Ground-state conditions that use the Hamiltonian: 6 electrons in 5 orbitals of formyl fluoride with its C–H bond stretched to 1.70 Å

Formyl fluoride (CHFO, SMILES O=CF), with its C–H bond stretched from 1.10 to 1.70 Å. Bond lengths in Å: O–C 1.17. We keep 6 electrons in 5 atom-centred combinations of RHF/def2-SVP orbitals, and freeze the other 18. They are 1 = p(F), 2 = p(O), 3 = p(C), 4 = sp(C→H), 5 = s(H).

H = Σ h_pq E_pq + ½ Σ (pq|rs)(E_pq E_rs − δ_qr E_ps), where E_pq = a_p†a_q + b_p†b_q, and a and b annihilate up and down electrons. Our bounds are for this finite model, defined by these rounded integrals, with h_pq = h_qp, (pq|rs) = (qp|rs) = (rs|pq) and all others zero. All energies are in millihartree.
h11 = −2657, h22 = −2177, h33 = −2381, h44 = −2500, h55 = −1801, h12 = 7, h13 = −97, h23 = −158, h45 = −148
(11|11) = 918, (11|22) = 235, (11|33) = 352, (11|44) = 340, (11|55) = 221, (22|22) = 826, (22|33) = 389, (22|44) = 342, (22|55) = 218, (33|33) = 656, (33|44) = 592, (33|55) = 292, (44|44) = 737, (44|55) = 373, (55|55) = 652
(13|13) = 4, (14|14) = 2, (15|15) = 1, (23|23) = 7, (24|24) = 3, (25|25) = 1, (34|34) = 72, (35|35) = 2, (45|45) = 9
(11|12) = 9, (11|13) = −10, (11|23) = −6, (11|45) = −14, (22|12) = 5, (22|13) = −7, (22|23) = −11, (22|45) = −17, (33|12) = −2, (33|13) = −6, (33|23) = −3, (33|45) = −11, (44|12) = −1, (44|13) = −8, (44|23) = −13, (44|45) = −1, (55|13) = −2, (55|23) = −4, (55|45) = 5
(12|13) = −1, (12|23) = −1, (13|23) = −1, (13|45) = 1, (14|15) = −1, (14|34) = −3, (15|34) = 1, (23|45) = 1, (24|25) = −1, (24|34) = −8, (25|34) = 1, (34|35) = 2

We want to raise a lower bound on the energy E of the lowest singlet by using that it is an eigenstate, and not just any state. The variational 2-RDM (two-electron reduced density matrix) lower bound, or bootstrap, is a semidefinite program. Its unknowns are the one- and two-body moments (expectation values), and it minimizes ⟨H⟩ under conditions that the true state meets. The moments that it finds, the minimizer, need not be those of any state. They can be taken real, and averaged over spin rotations and the changes of orbitals' signs that leave H unchanged. They obey the sum rules ⟨N⟩ = 6, ⟨E_pq N⟩ = 6⟨E_pq⟩ and ⟨S²⟩ = 0, with ⟨b_p†a_q S₊⟩ = 0 since S₊ = Σ a_p†b_p annihilates a singlet. The usual conditions are ⟨O†O⟩ ≥ 0 for every O that removes two electrons (the P condition), adds two (Q) or moves one (G), and each splits into a singlet and a triplet block by the spin of O. We first tried the removal, attachment and spin-flip conditions below on top of P, Q and G, with thresholds just under the exact ones, but together they closed under 1% of the gap. So, to give them more to do, we start with P and Q alone. At each step we try further conditions, going on to larger ones, up to a limit, if none gains much. We shortlist them by their results, and from that list keep the cheapest that gains at least two thirds as much as the best.

For orbital 1, say, α1 = a1†a1, β1 = b1†b1, α1′ = 1 − α1, n1 = E11, q1 = n1 − 1, S1 is its spin, and s1 projects on single occupation. A configuration lists the number of electrons in each orbital. The upper bound comes from a trial state, here the lowest singlet eigenvector, at −9380.204. Its main configurations, with their weights rounded down, are 21111 37.4%, 22011 21.5%, 21120 10.7%, 22020 8.3%, 21102 6.7%, 22002 3.0%. Numbers are computed in floating point unless they are called proved. Proved bounds are rounded outwards. Unproved energies and gains can be off by 1 in their last digit, as we round them so that they add up. Working uses the printed numbers, an expectation value given without working uses the unrounded moments, and a 0 may be a small number rounded.

If O takes the state into sectors whose energies are all at least E + Δ, then ⟨O†[H, O]⟩ ≥ Δ⟨O†O⟩. With O a combination of single annihilators (removal) or creators (attachment), this is a matrix condition on the two-body moments, as in the extended Koopmans theorem. For spin flips, O is a combination of the a_p†b_q, and we add the same inequality for O†, which cancels the three-body terms.

We need proved thresholds Δ. The trial state proves E ≤ −9380.203, and P, Q and G prove these bounds on the neighbouring sectors, all rounded outwards.
Removing an electron gives a doublet, at least −8837.824. So removal energies are at least −8837.824 − (−9380.203) ≥ 542.
Adding an electron gives a doublet, at least −9214.279. So attachment energies are at least −9214.279 − (−9380.203) ≥ 165.
Flipping a spin gives a triplet, at least −9226.319. So spin-flip energies are at least −9226.319 − (−9380.203) ≥ 153.

Step 1. P and Q give −9431.129, which leaves a gap of 50.925. We show a few of the moments, rounded, in units of 10⁻³. We mostly pick ones that differ a lot from the trial state's, or that a test below depends on.
moment | meaning | trial state | minimizer
q2 | excess electrons in p(O) | 330 | 269
s2 | p(O) singly occupied | 581 | 669
q2q4 | excess electrons in p(O) times excess electrons in sp(C→H) | 55 | 424
q2q5 | excess electrons in p(O) times excess electrons in s(H) | −56 | −444
q3q4 | excess electrons in p(C) times excess electrons in sp(C→H) | −52 | −438
E54² | a pair from sp(C→H) to s(H) | 309 | 254
E23E54 | electrons from p(C) to p(O) and from sp(C→H) to s(H) | 744 | 500
Against the trial state, the minimizer changes the terms of H that move no electrons by −85.37. Among the others, it saves most on moving a pair from sp(C→H) to s(H) (−0.50), then two electrons from p(C) and sp(C→H) to p(O) and s(H) (−0.49), then a pair from p(O) to p(C) (−0.42).

The largest Δ at which each condition holds in the trial state is 588 for removal, 188 for attachment and 248 for spin flips, and in the minimizer 584, 117 and 100. That leaves out the eigenvectors of the right-hand side's matrix with eigenvalues under 0.0001.

At each step we search separately for broken removal, attachment and spin-flip inequalities, and reserve up to two numbered tests for them in this step, and up to one in each later step, even if other kinds of test promise more. To find the other numbered tests, we scan thousands of simple inequalities at the minimizer, and pick a few that it breaks, favouring short ones with a large estimated gain. For contrast, we sometimes add one that it meets.

(1) This tests the energy of adding an electron to p(O), with O = a2†. We write out the commutator's largest terms, with the moments as plain numbers, and add the others last.
⟨O†[H, O]⟩ = ⟨−381.75 + 413 s2 + 381.75 q2 + 98.5 E32 − 170.25 q2q4 − 192.75 q2q3 − 108.75 q2q5 + …⟩ = −381.75 + 413(0.6686) + 381.75(0.269) + 98.5(0.8218) − 170.25(0.4241) − 192.75(−0.2728) − 108.75(−0.4436) + (−56.28) ≈ 50.36
⟨O†O⟩ = ⟨½ − ½ q2⟩ = 0.3655
With Δ = 165, ⟨O†[H, O]⟩ − Δ⟨O†O⟩ = 50.36 − 165(0.3655) ≈ −9.95, which is impossible. The trial state gives 16.37. Mixing in 9.95/26.32 ≈ 38% of the trial state would repair it, so alone it can close at most that much of the gap.

(2) X = q2 + q5, the electrons in p(O) and s(H) less 2, takes integer values, so X² ≥ X.
⟨X⟩ = ⟨q2 + q5⟩ = 269 + (−79) = 190
⟨X²⟩ = ⟨2 − s2 − s5 + 2 q2q5⟩ = 2000 − 669 − 734 + 2(−444) = −291
⟨½X(X − 1)⟩ = ½(−291) − ½(190) = −240.5, which is impossible. The trial state gives 200. So alone it can close at most 240.5/440.5 ≈ 55% of the gap.

We can ask that a few orbitals have a positive reduced density matrix, with only the electron numbers and spins that the other orbitals can complete. Its higher moments are new unknowns, shared with any other condition on those orbitals.
A condition's cost is its number of Lagrange multipliers: one for an equation or inequality, and r(r + 1)/2 for each spin block with r rows, which makes 1000 for P, Q and G. Its least eigenvalue is that of its matrix at the current minimizer, in the moments' units, with a row for each distinct product of operators. Its gain is the rise in the bound when we add it and solve again. A density matrix has a row for each allowed state. Higher moments are chosen to make the least eigenvalue as large as possible, even where kept conditions share them.
To search for good orbitals for a type of condition, we estimate the gains of many choices, solve with up to three of the most promising, and list the best. Other candidates may just take the orbitals of a numbered test. In all we solve with 10 conditions, and list 8.
condition | cost | least eigenvalue | gain
(2) alone | 1 | – | 13.827
(1) alone | 1 | – | 1.514
density matrix of {2,5} | 15 | −30 | 13.827
attachment energies ≥ 165 | 15 | – | 1.742
removal energies ≥ 542 | 15 | – | 0.000
spin-flip energies ≥ 153 | 325 | – | 0.308
singlet G | 325 | −315 | 42.983
triplet G | 325 | −22 | 1.688
We keep singlet G, and the gap falls to 7.942.

Step 2. The unit is now 10⁻⁴.
moment | meaning | trial state | minimizer
S2·S5 | spin correlation of p(O) and s(H) | 267 | 797
S3·S4 | spin correlation of p(C) and sp(C→H) | 273 | 769
S4·S5 | spin correlation of sp(C→H) and s(H) | −5015 | −5111
E32² | a pair from p(O) to p(C) | 2395 | 2240
E42E43 | electrons from p(O) to sp(C→H) and from p(C) to sp(C→H) | 86 | 248

Erdahl's T1 condition is ⟨O†O + OO†⟩ ≥ 0 for any sum O of products of three annihilators. The three-body terms cancel.
(3) This tests the spins and occupations of p(O), sp(C→H) and s(H) with the T1 operators u = b2a4a5 and v = a2b4a5, writing (u,v) for ⟨u†v + vu†⟩.
(u,u) = ⟨β2α4α5 + β2′α4′α5′⟩ = ⟨1 − β2 − α4 − α5 + β2α4 + β2α5 + α4α5⟩ = 10000 − 6588 − 5495 − 4505 + 3946 + 2643 + 0 = 1
(v,v) = ⟨α2β4α5 + α2′β4′α5′⟩ = ⟨1 − α2 − β4 − α5 + α2β4 + α2α5 + β4α5⟩ = 10000 − 6588 − 5495 − 4505 + 3946 + 3174 + 3407 = 3939
(u,v) = ⟨−a2†b4†b2a4⟩ = −532
For O = 10u + v, (O,O) = 100(1) + 3939 + 20(−532) = −6601, which is impossible. The trial state gives 1455.

T2 is like T1, but for products of a creator followed by two annihilators.
(4) This tests the spins and occupations of p(C), sp(C→H) and s(H) with the T2 operators u = a3†a4a5 and v = b3†b4a5.
(u,u) = ⟨α3′α4α5 + α3α4′α5′⟩ = ⟨α3 − α3α4 − α3α5 + α4α5⟩ = 3783 − 2270 − 1513 + 0 = 0
(v,v) = ⟨β3′β4α5 + β3β4′α5′⟩ = ⟨β3 − β3β4 − β3α5 + β4α5⟩ = 3783 − 2270 − 2024 + 3407 = 2896
(u,v) = ⟨a3†b4†b3a4⟩ = −513
For O = 8u + v, (O,O) = 64(0) + 2896 + 16(−513) = −5312, which is impossible. The trial state gives 1733. So alone it can close at most 5312/7045 ≈ 75% of the gap.

Three sets in braces give the orbitals for each of O's three factors. The stability condition is ⟨[O†, [H, O]]⟩ ≥ 0 for every combination O of the E_pq, which keeps N and S and so can't lower the energy.
We solve with 13 conditions, and list 11.
condition | cost | least eigenvalue | gain
(2) alone | 1 | – | 0.000
(4) alone | 1 | – | 3.249
(3) with any coefficients | 3 | −71 | 2.577
T1 on {2}{4}{5} | 4 | −122 | 2.639
T2 on {3}†{4}{5} | 4 | −114 | 4.218
removal energies ≥ 542 | 15 | – | 0.000
attachment energies ≥ 165 | 15 | – | 0.000
density matrix of {1,2} | 15 | −0.41 | 0.044
spin-flip energies ≥ 153 | 325 | – | 1.265
stability condition | 325 | – | 0.000
triplet G | 325 | −462 | 5.013
The last addition has cut the gain of (2) from 13.827 to 0.000. We keep T2 on {3}†{4}{5}, and the gap falls to 3.724.

Step 3.
moment | meaning | trial state | minimizer
q3q5 | excess electrons in p(C) times excess electrons in s(H) | 513 | 617
S2·S4 | spin correlation of p(O) and sp(C→H) | −294 | −539
S2·S5 | spin correlation of p(O) and s(H) | 267 | 479
S3·S4 | spin correlation of p(C) and sp(C→H) | 273 | 469
E43² | a pair from p(C) to sp(C→H) | −129 | −366

(5) This tests the amplitude for moving a pair from p(C) to sp(C→H) with the T2 operators u = a3†a4a5, v = b3†b4a5 and w = b4†b3a5.
(u,u) = ⟨α3′α4α5 + α3α4′α5′⟩ = ⟨α3 − α3α4 − α3α5 + α4α5⟩ = 3724 − 2119 − 1592 + 22 = 35
(v,v) = ⟨β3′β4α5 + β3β4′α5′⟩ = ⟨β3 − β3β4 − β3α5 + β4α5⟩ = 3724 − 2119 − 1932 + 3356 = 3029
(w,w) = ⟨β3β4′α5 + β3′β4α5′⟩ = ⟨β4 − β3β4 + β3α5 − β4α5⟩ = 5517 − 2119 + 1932 − 3356 = 1974
(u,v) = ⟨a3†b4†b3a4⟩ = −313
(u,w) = ⟨a4†b4†b3a3⟩ = −183
(v,w) = 0
For O = 11u + v + w, (O,O) = 121(35) + 3029 + 1974 + 22(−313) + 22(−183) + 2(0) = −1674, which is impossible. The trial state gives 2453. So alone it can close at most 1674/4127 ≈ 41% of the gap.

(6) W = 8 S4·S5 + 3 S2·S4 vanishes unless sp(C→H) has an unpaired electron. If only orbital 5 has one too, W ≥ −6, and if only 2 has, W ≥ −9/4. If both have, W is 11/4 in the quartet and −25/4 or ¾ in the doublets. So W ≥ −(25/4) s4.
⟨(25/4) s4 + 8 S4·S5 + 3 S2·S4⟩ = (25/4)(6724) + 8(−5002) + 3(−539) = 392, so it holds. The trial state gives 1022.

We solve with 10 conditions, and list 8.
condition | cost | least eigenvalue | gain
(5) alone | 1 | – | 0.411
(6) alone | 1 | – | 0.000
(5) with any coefficients | 6 | −15 | 0.708
density matrix of {4,5} | 15 | −4.9 | 0.137
removal energies ≥ 542 | 15 | – | 0.000
attachment energies ≥ 165 | 15 | – | 0.000
spin-flip energies ≥ 153 | 325 | – | 0.023
triplet G | 325 | −210 | 1.259
We keep triplet G, and the gap falls to 2.465.

Step 4.
moment | meaning | trial state | minimizer
q3q5 | excess electrons in p(C) times excess electrons in s(H) | 513 | 583
S2·S4 | spin correlation of p(O) and sp(C→H) | −294 | −362
S2·S5 | spin correlation of p(O) and s(H) | 267 | 336
S3·S4 | spin correlation of p(C) and sp(C→H) | 273 | 336
E43² | a pair from p(C) to sp(C→H) | −129 | −234
Against the trial state, the minimizer changes the terms of H that move no electrons by −4.09. Among the others, it saves most on moving a pair from p(C) to sp(C→H) (−0.76), then two electrons from p(O) and p(C) to sp(C→H) (−0.27).

(7) This tests the amplitude for moving a pair from p(C) to sp(C→H) with the T2 operators u = a3†a4a5, v = b3†b4a5 and w = b4†b3a5.
(u,u) = ⟨α3′α4α5 + α3α4′α5′⟩ = ⟨α3 − α3α4 − α3α5 + α4α5⟩ = 3737 − 2076 − 1649 + 5 = 17
(v,v) = ⟨β3′β4α5 + β3β4′α5′⟩ = ⟨β3 − β3β4 − β3α5 + β4α5⟩ = 3737 − 2076 − 1888 + 3367 = 3140
(w,w) = ⟨β3β4′α5 + β3′β4α5′⟩ = ⟨β4 − β3β4 + β3α5 − β4α5⟩ = 5485 − 2076 + 1888 − 3367 = 1930
(u,v) = ⟨a3†b4†b3a4⟩ = −224
(u,w) = ⟨a4†b4†b3a3⟩ = −117
(v,w) = 0
For O = 14u + v + w, (O,O) = 196(17) + 3140 + 1930 + 28(−224) + 28(−117) + 2(0) = −1146, which is impossible. The trial state gives 2705. So alone it can close at most 1146/3851 ≈ 30% of the gap.

T2′ extends T2 by letting each of its two squares add its own single annihilators, on any of the same orbitals, to O. Braces limit O to some orbitals. Doublet or quartet limits O to that spin.
We solve with 22 conditions, and list 12.
condition | cost | least eigenvalue | gain
(7) alone | 1 | – | 0.233
(7) with any coefficients | 6 | −6.4 | 0.310
(5) with any coefficients | 6 | −6.4 | 0.310
attachment energies ≥ 165 | 15 | – | 0.000
density matrix of {4,5} | 15 | −0.95 | 0.032
removal energies ≥ 542 | 15 | – | 0.000
T1 on {3,4,5} | 37 | −15 | 0.517
T2′ on {4,5} | 81 | −0.54 | 0.004
T2′ on {2,3}†{4}{5} | 81 | −5.2 | 0.148
density matrix of {3,4,5} | 91 | −3.9 | 1.866
quartet T2 on {2,3,4}†{2,4,5}{3,4,5} | 171 | −31 | 1.664
spin-flip energies ≥ 153 | 325 | – | 0.000
We keep the density matrix of {3,4,5}, and the gap falls to 0.599.

Step 5. The unit is now 10⁻⁵.
moment | meaning | trial state | minimizer
S1·S4 | spin correlation of p(F) and sp(C→H) | −63 | 134
S1·S5 | spin correlation of p(F) and s(H) | 53 | −134
E31 | an electron from p(F) to p(C) | 30735 | 30793
E32q5 | an electron from p(O) to p(C), times excess electrons in s(H) | −7905 | −8659
E42E34 | electrons from p(O) to sp(C→H) and from sp(C→H) to p(C) | −48535 | −49104

(8) This tests the amplitude for moving two electrons from p(O) and p(C) to sp(C→H) with the T2 operators u = b3†a4a5, v = b2†a4a5, w = b4†a2a5 and x = b4†a3a5.
(u,u) = ⟨β3′α4α5 + β3α4′α5′⟩ = ⟨β3 − β3α4 − β3α5 + α4α5⟩ = 52
(v,v) = ⟨β2′α4α5 + β2α4′α5′⟩ = ⟨β2 − β2α4 − β2α5 + α4α5⟩ = 44
(w,w) = ⟨α2β4′α5 + α2′β4α5′⟩ = ⟨β4 − α2β4 + α2α5 − β4α5⟩ = 13301
(x,x) = ⟨α3β4′α5 + α3′β4α5′⟩ = ⟨β4 − α3β4 + α3α5 − β4α5⟩ = 19189
(u,v) = ⟨b3†b2 − b3†b2α4 − b3†b2α5⟩ = 19
(u,w) = ⟨−a4†b4†b3a2⟩ = −504
(u,x) = ⟨−a4†b4†b3a3⟩ = 704
(v,w) = ⟨−a4†b4†b2a2⟩ = 227
(v,x) = ⟨−a4†b4†b2a3⟩ = −504
(w,x) = ⟨−a3†a2β4 + a3†a2α5⟩ = −4311
For O = 20u − 17v + w − x, (O,O) = 400(52) + 289(44) + 13301 + 19189 − 680(19) + 40(−504) − 40(704) − 34(227) + 34(−504) − 2(−4311) = −11466, which is impossible. The trial state gives 8466.

We solve with 10 conditions, and list 6.
condition | cost | least eigenvalue | gain
(8) with any coefficients | 10 | −18 | 0.016
attachment energies ≥ 165 | 15 | – | 0.000
removal energies ≥ 542 | 15 | – | 0.000
T2 on {1,2} | 39 | 26 | 0.000
density matrix of {2,3,5} | 91 | −18 | 0.440
spin-flip energies ≥ 153 | 325 | – | 0.000
We keep the density matrix of {2,3,5}, and the gap falls to 0.159.

How much does the threshold matter? The least attachment energy, from the sectors' lowest eigenvalues, is 175.2. We impose the attachment condition with several thresholds, valid or not.
Δ | bound at the start | with our other additions
65 | −9431.129 | −9380.363
165 | −9429.387 | −9380.363
192 | −9418.763 | −9380.135
237 | over 100 above the trial state | over 100 above the trial state
287 | over 100 above the trial state | over 100 above the trial state
From Δ = 192 on, a result lies above the trial state's −9380.204. So a threshold that is only guessed can give a false bound.

Our five additions cost 836. Leaving out each addition in turn would lose 0.519, 0.000, 0.113, 1.962 and 0.440. So T2 on {3}†{4}{5} could now be dropped. For comparison, P, Q and G leave 2.929 alone, or 0.019 with all of T2′.

For the conditions that we kept, the Lagrange multipliers write H as a constant plus terms with nonnegative expectation values (a sum-of-squares certificate, too long to print). Rounding them and the trial state, checking in exact arithmetic and rounding the result outwards proves −9380.363 ≤ E ≤ −9380.203.
Evaluating the certificate in the trial state shows where the remaining gap is, rounded so as to add up: 0.006 in P, 0.062 in Q, 0.023 in singlet G, 0.024 in triplet G, 0.026 in the density matrix of {3,4,5} and 0.018 in the density matrix of {2,3,5}. The other condition has under 0.001.